The order of the low levels of OC¹²⁺ at R = 0.5 bohr

Two electrons move in the continuum around fixed nuclei: O and C are a distance R apart, where R = 0.5. In atomic units Ĥ = h₁ + h₂ + 1/r₁₂, with h = −∇²/2 − 8/r_O − 6/r_C. Energies omit the nuclear repulsion, 48/0.5 = 96. The point group is C∞v, of whose rotations about the z axis only multiples of 45° are used to sort the states. Levels are numbered 1¹Σ⁺, 2¹Σ⁺, … in each sector. How much of their order can be proved?

Bounds are rounded outwards (lower ones down, upper ones up). Gaps come from the printed numbers.

The states of h below −8.5 are counted by the eigenvalues above 1 of its Birman–Schwinger kernel. Expanding that in 1300 Sturmians, with a bound on the rest, shows that eigenvalue number 14 is at most 0.955, so there are only 13: 5×σ + 3×π + δ. Gaussian orbitals |i⟩ approximate those, and 3×σ + 2×π more allow for correlation. Bounds on their residuals prove h ≥ Σ eᵢ|i⟩⟨i| − 8.5(1 − P), where P projects on all 20. These are the main ones used below, with their radius about the centre of charge, their mean inverse distance from each kind of centre (which shows where they sit) and their e:

orbital | √⟨r²⟩ | ⟨1/r_O⟩ | ⟨1/r_C⟩ | e
1σ | 0.287 | 7.55 | 2.38 | −44.639
2σ | 0.374 | 2.82 | 6.02 | −32.195
1π | 0.535 | 2.30 | 2.00 | −18.172
3σ | 0.741 | 2.16 | 1.42 | −15.231
4σ | 0.63 | 2.21 | 2.29 | −13.277
5σ | 0.91 | 1.40 | 1.82 | −11.985

Without repulsion a configuration has its bare energy, the sum of its e. A state with an electron outside P is only known to lie above −44.639 − 8.5 = −53.139, a ceiling on every bound from these orbitals. Bazley's projection restores part of the repulsion: by Cauchy–Schwarz, 1/r₁₂ is at least the operator that is (Q r₁₂ Q)⁻¹ on a set Q of configurations and 0 elsewhere, so that replacement lowers every level. Here Q holds all 400 products, and the true Ĥ in the same space gives upper bounds (6.2 s). Each gap is relative to the level's distance below the one-electron ion at −44.637.

level | leading configuration (uncertified) | its bare energy | lower | upper | gap
1¹Σ⁺ | (1σ)² 98% | −44.639 − 44.639 = −89.278 | −85.238 | −84.801 | 1.1%
1³Σ⁺ | 1σ 2σ over 99% | −44.639 − 32.195 = −76.834 | −74.834 | −74.794 | 0.13%
2¹Σ⁺ | 1σ 2σ 98% | −44.639 − 32.195 = −76.834 | −74.056 | −73.797 | 0.89%
3¹Σ⁺ | (2σ)² 98% | −32.195 − 32.195 = −64.390 | −61.134 | −60.751 | 2.4%
1³Π | 1σ 1π over 99% | −44.639 − 18.172 = −62.811 | −60.860 | −60.800 | 0.37%
1¹Π | 1σ 1π 99% | −44.639 − 18.172 = −62.811 | −60.622 | −60.473 | 0.94%
2³Σ⁺ | 1σ 3σ 99% | −44.639 − 15.231 = −59.870 | −58.243 | −58.190 | 0.39%
4¹Σ⁺ | 1σ 3σ 98% | −44.639 − 15.231 = −59.870 | −58.044 | −57.891 | 1.2%
3³Σ⁺ | 1σ 4σ 98% | −44.639 − 13.277 = −57.916 | −56.195 | −56.057 | 1.2%
5¹Σ⁺ | 1σ 4σ 98% | −44.639 − 13.277 = −57.916 | −56.025 | −55.729 | 2.7%
4³Σ⁺ | 1σ 5σ 98% | −44.639 − 11.985 = −56.624 | −55.396 | −55.347 | 0.46%

The same calculation puts every other level at −55.325 or above, so exactly 5·1 + 1·2 + 4·3 + 1·6 = 25 states lie lower, counting each level's spin and spatial degeneracy. The proved order is 1¹Σ⁺ < 1³Σ⁺ < 2¹Σ⁺ < {3¹Σ⁺, 1³Π} < 1¹Π < 2³Σ⁺ < 4¹Σ⁺ < 3³Σ⁺ < 5¹Σ⁺ < 4³Σ⁺, with overlapping enclosures in braces.

Separate Temple–Lehmann bounds with correlated Gaussians narrow 1¹Σ⁺ to [−84.8157885, −84.8156957], 1³Σ⁺ to [−74.7963743, −74.7962840] and 1³Π to [−60.81110, −60.80641].

Where one configuration makes up at least half of both a triplet and a singlet of the same symmetry, the best of these enclosures test Hund's rule. The means are those of the pure configuration in each spin:

configuration | levels | ⟨r₁₂⟩ | ⟨1/r₁₂⟩ | singlet − triplet | lower level
1σ 2σ | 1³Σ⁺, 2¹Σ⁺ | 0.547, 0.457 | 2.04, 3.03 | [0.7402840, 0.9993743] | triplet
1σ 1π | 1³Π, 1¹Π | 0.576, 0.531 | 2.05, 2.43 | [0.18441, 0.33810] | triplet
1σ 3σ | 2³Σ⁺, 4¹Σ⁺ | 0.692, 0.675 | 1.71, 2.06 | [0.146, 0.352] | triplet
1σ 4σ | 3³Σ⁺, 5¹Σ⁺ | 0.650, 0.632 | 1.88, 2.21 | [0.032, 0.466] | triplet